Raising a lower bound with many small moment matrices: one C–H σ bond and one Ge–C π bond of germene

Germene (CH₄Ge, SMILES C=[GeH2]). Bond lengths in Å: C–Ge 1.80; C–H4 1.08. We keep 4 electrons in 4 localized RHF/def2-SVP orbitals, and freeze the other 38. Filled in the mean field: 1 = σ(C–H4), 2 = π(C–Ge). Empty: 3 = π*(C–Ge), 4 = σ*(C–H4).

Let a_p and b_p remove an up and a down electron from orbital p, and E_pq = a_p†a_q + b_p†b_q. Then H = Σ h_pq E_pq + ½ Σ (pq|rs) (E_pq E_rs − δ_qr E_ps) is defined by these rounded integrals, with h_pq = h_qp and (pq|rs) = (qp|rs) = (rs|pq). Any others are set to zero. That can drop small repulsion integrals. With that and the rounding, this H is only a model of the active space. Energies are in millihartree.
h11 = −2060, h22 = −1366, h33 = −1145, h44 = −1165, h12 = −8, h13 = 8, h14 = −119, h23 = −304, h24 = −12, h34 = −13
(11|11) = 696, (11|22) = 353, (11|33) = 343, (11|44) = 638, (22|22) = 369, (22|33) = 356, (22|44) = 350, (33|33) = 367, (33|44) = 342, (44|44) = 640
(12|12) = 19, (13|13) = 20, (14|14) = 151, (23|23) = 111, (24|24) = 13, (34|34) = 16
(11|13) = −6, (11|14) = 4, (11|23) = 131, (11|24) = 10, (22|12) = 4, (22|13) = 2, (22|14) = 64, (22|23) = 60, (22|24) = −2, (33|12) = 3, (33|14) = 70, (33|23) = 45, (33|24) = −2, (44|12) = −2, (44|13) = −5, (44|14) = −7, (44|23) = 130, (44|24) = 7
(12|13) = 19, (12|14) = 6, (12|23) = 6, (12|24) = 12, (12|34) = 14, (13|14) = 3, (13|23) = 5, (13|24) = 13, (13|34) = 16, (14|23) = 42, (14|24) = −4, (14|34) = −3, (23|24) = 3, (23|34) = 2, (24|34) = 13

E₀ is the lowest energy of this finite-basis H for N↑ = 2 up and N↓ = 2 down electrons. Write u_p = a_p†a_p and d_p = b_p†b_p for the occupations. ⟨H⟩ is linear in the moments, the expectation values of normal-ordered products, which make up the reduced density matrices (RDMs). As H is real, we can take the state to be real, so that a product and its adjoint have the same moment. We also average every state over exchanging up and down, so that ⟨d1⟩ = ⟨u1⟩ and so on. Minimizing ⟨H⟩ over all values of the moments that meet a chosen set of necessary conditions is a semidefinite program, and gives a lower bound (the variational 2-RDM method, or bootstrap).

The N-representability conditions that we impose are:
- Sum rules: ⟨(N↑ − 2)X⟩ = ⟨(N↓ − 2)X⟩ = 0, where X is 1, a_p†a_q or b_p†b_q.
- Box bounds: a product of occupations has a moment between 0 and 1, and any other moment is within ±0.5.
- ⟨A†A⟩ ≥ 0 for each single operator A that is a product of one or two creators or annihilators.
- The square O†O has ⟨O†O⟩ ≥ 0 for every real combination O of the operators in a chosen basis, so that their moment matrix ⟨A†B⟩ is positive semidefinite. It has a block for each way of changing N↑ and N↓, up to exchanging them: a†a (with b†b and 1), a†b, aa, ba, a†a†, a†b†, a and a†. Complete blocks give the P (pair), Q (hole pair) and G (particle–hole) conditions.

This H is small enough to diagonalize, so we do that first. To make a trial state, we take the main kets of the exact lowest state, and optimize and round their amplitudes. This trial state, which we don't normalize, gives an upper bound. In its kets, pq creates the singlet pair a_p†b_q† + a_q†b_p†, and pp creates a_p†b_p†.
ψ = 200|11 22⟩ − 51|11 33⟩ − 17|22 44⟩ + 5|33 44⟩ + 4|12 34⟩ − 2|11 34⟩ − 2|14 23⟩ − 2|22 33⟩
Its energy is U ≈ −4457.832, and its correlation energy, counted from its first ket, is 45. The orbitals hold 1.98, 1.87, 0.13 and 0.02 electrons. By the gap we mean U minus the lower bound, and by a gain or loss a rise or fall of the lower bound. We also solve with complete blocks beforehand, and use that bound and E₀ to judge our progress and decide when to stop.

We start with these operators in the basis:
Complete blocks: a†a, a†b
The bound is then −4462.84.

Small matrices are cheaper than large ones, so instead of enlarging that basis we now choose small sets of operators of one type, and require each set's own moment matrix to be positive semidefinite. Sets may overlap. A step can start a new set, extend one, or merge two, and its cost is the number of new entries below the diagonal. At each step we look for moves that would rule out the current minimizer, and shortlist them by cheap estimates that use ψ. We try each candidate by solving again, and keep the one that gains most for its cost. Those that we show or work through are picked afterwards: the best of each sort of move, and a random sample of the others. Choices are made before rounding, and ties or very near ties are broken arbitrarily. Gains, losses and computed bounds follow from the rounded gaps, so a very small gain or loss shows as zero. Moments, matrix entries, weights and other diagnostics are each rounded from unrounded values, so they can disagree in the last digits, or show as zero when small. Numbers are computed in floating point unless they are called proved. Proved bounds are rounded outwards, and the windows between them come from the printed numbers, as do percentages. By the minimizer we mean the optimal moments, taken near their analytic centre if they aren't unique.

The dual solution is a certificate: it writes ⟨H⟩ as the bound plus nonnegative terms, such as weighted squares. A term's slack is its value in ψ, so the slacks add up to the gap and show where the bound, or ψ, falls short. In a tight certificate, an operator's square can therefore have a large weight only if the operator nearly annihilates ψ. A certificate's split into squares isn't unique, so squares that we quote in different places can come from different splits.

Step 1. The gap is 5.01. We try 19 candidates, and show 5.
Terms with most slack, taking at most one from each block: the square of a3†a4 + b3†b4 + 0.79 a1†a2 + 0.79 b1†b2 + … with weight 61 has 1.6; the square of a1†b3 + 0.72 a2†b4 + 0.53 a3†b4 + 0.19 a1†b1 + … with weight 86 has 0.9.
candidate | a violated O | ⟨O†O⟩ | in ψ | cost | gain
start {b3a2, b1a4} | b3a2 + b1a4 | −0.0019 | 0.0019 | 1 | 0.08
start {b3a2, b4a4} | b3a2 + 0.5 b4a4 | −0.0028 | 0.0028 | 1 | 0.02
start {a1†b1†, a2†b2†, a3†b3†} | a2†b2† + 0.9 a1†b1† + 0.3 a3†b3† | −0.023 | 0.0073 | 3 | 0.66
start {a1†b1†, a3†b2†, a4†b4†} | a1†b1† + a3†b2† + 0.1 a4†b4† | −0.015 | 0.0013 | 3 | 0.18
start {a3†b2†, a4†b1†} | a3†b2† + a4†b1† | −0.0020 | 0.0015 | 1 | 0.06
We start {a1†b1†, a2†b2†, a3†b3†}.

Step 2. The gap is 4.35. We try 18 candidates, and show 8.
candidate | a violated O | ⟨O†O⟩ | in ψ | cost | gain
add a4†b4† to {a1†b1†, a2†b2†, a3†b3†} | a2†b2† + 0.9 a1†b1† + 0.3 a3†b3† + 0.2 a4†b4† | −0.019 | 0.016 | 3 | 1.02
start {b2a2, b3a3, b4a4} | b3a3 + 0.9 b4a4 + 0.3 b2a2 | −0.022 | 0.0092 | 3 | 0.44
start {a1†a4†, a2†a3†} | a2†a3† + 0.9 a1†a4† | −0.0022 | 0.00051 | 1 | 0.11
start {a1†b1†, a2†b3†} | a2†b3† + 0.7 a1†b1† | −0.010 | 0.0046 | 1 | 0.28
start {a1†b1†, a2†b3†, a4†b4†} | a1†b1† + a2†b3† + 0.1 a4†b4† | −0.023 | 0.0013 | 3 | 0.44
start {a1†b1†, a3†b2†} | a3†b2† + 0.7 a1†b1† | −0.010 | 0.0046 | 1 | 0.28
start {a1†b4†, a2†b3†} | a2†b3† + 0.9 a1†b4† | −0.0033 | 0.0013 | 1 | 0.16
start {a1†b4†, a3†b2†} | a3†b2† + 0.9 a1†b4† | −0.0011 | 0.0017 | 1 | 0.06
We add a4†b4† to {a1†b1†, a2†b2†, a3†b3†}.

Step 3. The gap is 3.33. We try 18 candidates, and show 7.
Slack in each block or other part of the certificate, leaving out any that rounds to zero: box bounds 0.05, single operators 0.10, a†a 2.10, a†b 0.71, a†b† 0.37.
Terms with most slack: the square of a1†a2 + b1†b2 + 0.39 a2†a4 − 0.62 + … with weight 65 has 1.0; the square of a1†b1 + 0.9 a4†b4 + 0.34 a1†b3 − 0.33 a2†b2 + … with weight 145 has 0.41.
The minimizer has ⟨u3⟩ = 0.066 (0.063 in ψ) and ⟨a1†b4†b3a2⟩ = −0.0016 (−0.0003 in ψ; coefficient 56 in ⟨H⟩, counting every term with this moment). For A = a3†b2† and B = a4†b1†,
⟨A†A⟩ = 1 − ⟨u2⟩ − ⟨u3⟩ + ⟨u2d3⟩ = 0.0002
⟨A†B⟩ = ⟨a1†b4†b3a2⟩ = −0.0016, ⟨B†B⟩ = 1 − ⟨u1⟩ − ⟨u4⟩ + ⟨u1d4⟩ = 0.0007
So O = A + 0.9B has ⟨O†O⟩ = −0.0021, against 0.0013 in ψ.
candidate | a violated O | ⟨O†O⟩ | in ψ | cost | gain
add a2†b3† to {a1†b1†, a2†b2†, a3†b3†, a4†b4†} | a2†b3† + 0.6 a1†b1† | −0.0070 | 0.0037 | 4 | 0.32
start {a4a1, a3a2} | a4a1 + 0.9 a3a2 | −0.0019 | 0.00051 | 1 | 0.12
start {b1a1, b3a2, b4a4} | b3a2 + b4a4 + 0.1 b1a1 | −0.014 | 0.0012 | 3 | 0.13
start {b3a2, b4a4} | b3a2 + 0.5 b4a4 | −0.0035 | 0.0028 | 1 | 0.06
start {a1†b1†, a2†b3†} | a2†b3† + 0.6 a1†b1† | −0.0070 | 0.0037 | 1 | 0.21
start {a1†b1†, a3†b2†} | a3†b2† + 0.6 a1†b1† | −0.0070 | 0.0037 | 1 | 0.21
start {a3†b2†, a4†b1†} | a3†b2† + 0.9 a4†b1† | −0.0021 | 0.0013 | 1 | 0.11
We start {a1†b1†, a2†b3†}.

Step 4. The gap is 3.12. We try 18 candidates, and show 6.
candidate | a violated O | ⟨O†O⟩ | in ψ | cost | gain
merge {a1†b1†, a2†b2†, a3†b3†, a4†b4†} and {a1†b1†, a2†b3†} | a2†b3† + 0.9 a1†b1† + 0.1 a4†b4† | −0.0036 | 0.0016 | 3 | 0.11
add a1†b4† to {a1†b1†, a2†b3†} | a1†b4† + a2†b3† | −0.0028 | 0.0015 | 2 | 0.17
start {a4a1, a3a2} | a4a1 + 0.9 a3a2 | −0.0031 | 0.00051 | 1 | 0.18
start {a1†a4†, a2†a3†} | a2†a3† + 0.9 a1†a4† | −0.0031 | 0.00051 | 1 | 0.18
start {a1†b4†, a2†b3†} | a1†b4† + a2†b3† | −0.0028 | 0.0015 | 1 | 0.09
start {a3†b2†, a4†b1†} | a3†b2† + a4†b1† | −0.0028 | 0.0015 | 1 | 0.09
We start {a4a1, a3a2}.

Step 5. The gap is 2.935. We try 18 candidates, and show 6.
candidate | a violated O | ⟨O†O⟩ | in ψ | cost | gain
merge {a1†b1†, a2†b2†, a3†b3†, a4†b4†} and {a1†b1†, a2†b3†} | a2†b3† + 0.9 a1†b1† + 0.1 a4†b4† | −0.0036 | 0.0016 | 3 | 0.118
add a4†b4† to {a1†b1†, a2†b3†} | a2†b3† + 0.9 a1†b1† + 0.1 a4†b4† | −0.0036 | 0.0016 | 2 | 0.103
start {b1a1, b3a2, b4a4} | b4a4 + 0.9 b3a2 + 0.1 b1a1 | −0.0074 | 0.0010 | 3 | 0.044
start {b4a1, b3a2} | b4a1 + 0.9 b3a2 | −0.0021 | 0.0013 | 1 | 0.016
start {b2a2, b3a3, b4a4} | b3a3 + 0.7 b4a4 + 0.3 b2a2 | −0.010 | 0.0066 | 3 | 0.133
start {a3†b2†, a4†b1†} | a3†b2† + a4†b1† | −0.0023 | 0.0015 | 1 | 0.014
We add a4†b4† to {a1†b1†, a2†b3†}.

Step 6. The gap is 2.832. We try 19 candidates, and show 7.
The minimizer has ⟨a2†b2†b3a3⟩ = −0.243 (−0.239 in ψ; coefficient 222 in ⟨H⟩) and ⟨a1†b4†b2a2⟩ = 0.0009 (0.0000 in ψ; coefficient 48 in ⟨H⟩). For A = a1†b4†, B = a2†b2† and C = a3†b3†,
⟨A†A⟩ = 1 − ⟨u1⟩ − ⟨u4⟩ + ⟨u1d4⟩ = 0.00064
⟨A†B⟩ = ⟨a1†b4†b2a2⟩ = 0.00088, ⟨B†B⟩ = 1 − 2⟨u2⟩ + ⟨u2d2⟩ = 0.06404
⟨A†C⟩ = ⟨a1†b4†b3a3⟩ = 0.00007, ⟨B†C⟩ = ⟨a2†b2†b3a3⟩ = −0.24330, ⟨C†C⟩ = 1 − 2⟨u3⟩ + ⟨u3d3⟩ = 0.9346
So O = A − B − 0.25C has ⟨O†O⟩ = −0.00035, against 0.0012 in ψ.
candidate | a violated O | ⟨O†O⟩ | in ψ | cost | gain
merge {a1†b1†, a2†b2†, a3†b3†, a4†b4†} and {a1†b1†, a2†b3†, a4†b4†} | a1†b1† + 0.65 a2†b3† + 0.1 a4†b4† + 0.02 a3†b3† | −0.00022 | 0.00074 | 2 | 0.015
add a3a1 to {a4a1, a3a2} | a4a1 − 0.05 a3a1 | −0.00014 | 0.00038 | 2 | 0.032
add a1†b4† to {a1†b1†, a2†b2†, a3†b3†, a4†b4†} | a2†b2† − 0.7 a1†b4† + 0.26 a3†b3† + 0.03 a4†b4† | −0.0010 | 0.0016 | 4 | 0.019
add a4†b1† to {a1†b1†, a2†b2†, a3†b3†, a4†b4†} | a2†b2† − 0.7 a4†b1† + 0.26 a3†b3† + 0.03 a4†b4† | −0.0010 | 0.0016 | 4 | 0.019
add a2†b2† to {a1†b1†, a2†b3†, a4†b4†} | a1†b1† + 0.6 a2†b3† − 0.1 a2†b2† + 0.09 a4†b4† | −0.00024 | 0.00063 | 3 | 0.014
add a3†b3† to {a1†b1†, a2†b3†, a4†b4†} | a1†b1† + 0.65 a2†b3† + 0.1 a4†b4† + 0.02 a3†b3† | −0.00022 | 0.00074 | 3 | 0.014
start {b2a2, b3a3, b4a4} | b3a3 + 0.7 b4a4 + 0.3 b2a2 | −0.012 | 0.0066 | 3 | 0.120
We start {b2a2, b3a3, b4a4}.

Step 7. The gap is 2.712. We try 18 candidates, and show 6.
The minimizer has ⟨a2†b3†b4a4⟩ = −0.0046 (0.000 in ψ; coefficient 52 in ⟨H⟩), ⟨u2d2⟩ = 0.94, ⟨u2d3⟩ = 0.0007, ⟨u4d4⟩ = 0.009, ⟨d2a2†a3⟩ = −0.009 and ⟨a2†b2†b4a4⟩ = −0.02. For O = b2a3 + 0.5 b4a4 + 0.02 b2a2,
⟨O†O⟩ = ⟨u2d3⟩ + 0.25⟨u4d4⟩ + 0.0004⟨u2d2⟩ + ⟨a2†b3†b4a4⟩ + 0.04⟨d2a2†a3⟩ + 0.02⟨a2†b2†b4a4⟩ = 0.0007 + 0.0023 + 0.0004 − 0.0046 − 0.0004 − 0.0004 = −0.0020, against 0.0032 in ψ.
candidate | a violated O | ⟨O†O⟩ | in ψ | cost | gain
add b2a3 to {b2a2, b3a3, b4a4} | b2a3 + 0.4 b4a4 | −0.0016 | 0.0022 | 3 | 0.059
add a1†b4† to {a1†b1†, a2†b3†, a4†b4†} | a1†b4† + a2†b3† | −0.0056 | 0.0015 | 3 | 0.316
start {a3a1, a4a1} | a4a1 − 0.04 a3a1 | −0.00011 | 0.00037 | 1 | 0.024
start {b4a1, b3a2} | b4a1 + 0.9 b3a2 | −0.0051 | 0.0013 | 1 | 0.290
start {b2a2, b2a3, b4a4} | b2a3 + 0.5 b4a4 + 0.02 b2a2 | −0.0020 | 0.0032 | 3 | 0.024
start {b2a3, b1a4} | b1a4 + 0.9 b2a3 | −0.0051 | 0.0013 | 1 | 0.290
We start {b4a1, b3a2}.

Step 8. The gap is 2.422. We try 18 candidates, and show 8.
candidate | a violated O | ⟨O†O⟩ | in ψ | cost | gain
merge {b2a2, b3a3, b4a4} and {b4a1, b3a2} | b3a2 + 0.5 b4a4 + 0.1 b4a1 | −0.0033 | 0.0028 | 6 | 0.093
add a3a1 to {a4a1, a3a2} | a4a1 − 0.04 a3a1 | −0.000074 | 0.00037 | 2 | 0.018
add b1a1 to {b2a2, b3a3, b4a4} | b3a3 + b4a4 + 0.3 b2a2 + 0.1 b1a1 | −0.0077 | 0.0019 | 3 | 0.273
add a1†b4† to {a1†b1†, a2†b2†, a3†b3†, a4†b4†} | a2†b2† − 0.9 a1†b4† + 0.26 a3†b3† | −0.0013 | 0.0010 | 4 | 0.017
add a4†b1† to {a1†b1†, a2†b2†, a3†b3†, a4†b4†} | a2†b2† − 0.9 a4†b1† + 0.26 a3†b3† | −0.0013 | 0.0010 | 4 | 0.017
start {a3a1, a4a1, a4a2} | a4a1 − 0.1 a4a2 − 0.05 a3a1 | −0.000076 | 0.00042 | 3 | 0.013
start {b3a2, b4a4} | b3a2 + 0.5 b4a4 | −0.0032 | 0.0028 | 1 | 0.041
start {a2†a3†, a2†a4†} | a2†a3† + 0.04 a2†a4† | −0.000074 | 0.00037 | 1 | 0.009
We add b1a1 to {b2a2, b3a3, b4a4}.

We stop here, because the gap meets our target of 2.214. We did try 18 more candidates, which would have gained up to 0.121, but we leave them out. We end with 5 sets and 17 entries, for which the bound is −4459.981 and the gap is 2.149:
set | loss if removed
a4a1, a3a2 | 0.137
b4a1, b3a2 | 0.301
b1a1, b2a2, b3a3, b4a4 | 0.675
a1†b1†, a2†b2†, a3†b3†, a4†b4† | 0.96
a1†b1†, a2†b3†, a4†b4† | 0.309
Merging all the sets of each type would take 26 entries and leave a gap of 2.013.

Completing every block, which gives all of P, Q and G, would leave a gap of 1.740. Adding the T1 and T2 conditions as well, ⟨O†O + OO†⟩ ≥ 0 for every cubic O, would leave 0.252.

The sum-of-squares certificate for the conditions that we chose, rounded to rational numbers and verified in exact arithmetic, proves E₀ ≥ −4459.981. These are some of its main squares:
weight | operator | slack
564 | a1†a4 + 0.5 b1†b4 + 0.09 b4†b1 + 0.09 d3 + … | 0.10
425 | b1†b4 + 0.12 u3 + 0.11 u2 + 0.09 a4†a1 + … | 0.07
277 | u3 + 0.98 u2 + 0.77 d2 − 1.78 + … | 0.15
114 | d3 + 0.93 d2 − 0.3 b2†b3 − 1.01 + … | 0.10
86 | a2†a3 + 0.88 b2†b3 + 0.26 b3†b2 + 0.23 a3†a2 + … | 0.15
73 | a2†b3 − 0.26 a3†b2 − 0.22 a2†b2 + 0.19 a4†b4 + … | 0.02
To see why a1†a4 and b4†b1 go together, note that a1†a4|22 44⟩ = b4†b1|11 22⟩. These kets have amplitudes −17 and 200 in ψ, so they cancel in a1†a4 + 0.085 b4†b1. Its square averages to 0.00095 in ψ, against 0.0082 for a1†a4 alone.
Note that b1†b4|22 44⟩ = a4†a1|11 22⟩. These kets have amplitudes −17 and 200 in ψ, so they cancel in b1†b4 + 0.085 a4†a1. Its square averages to 0.00095 in ψ, against 0.0082 for b1†b4 alone.
Note that u2|11 22⟩ = |11 22⟩. So this ket of ψ is annihilated by u2 − 1. Its square averages to 0.063 in ψ, against 0.94 for u2 alone.

With the trial state, we have proved −4459.981 ≤ E₀ ≤ −4457.832, a window of 2.149, or 4.8% of ψ's correlation energy. Our earlier diagonalization gave E₀ ≈ −4458.080, so the lower bound is off by 1.901 and the upper by 0.248.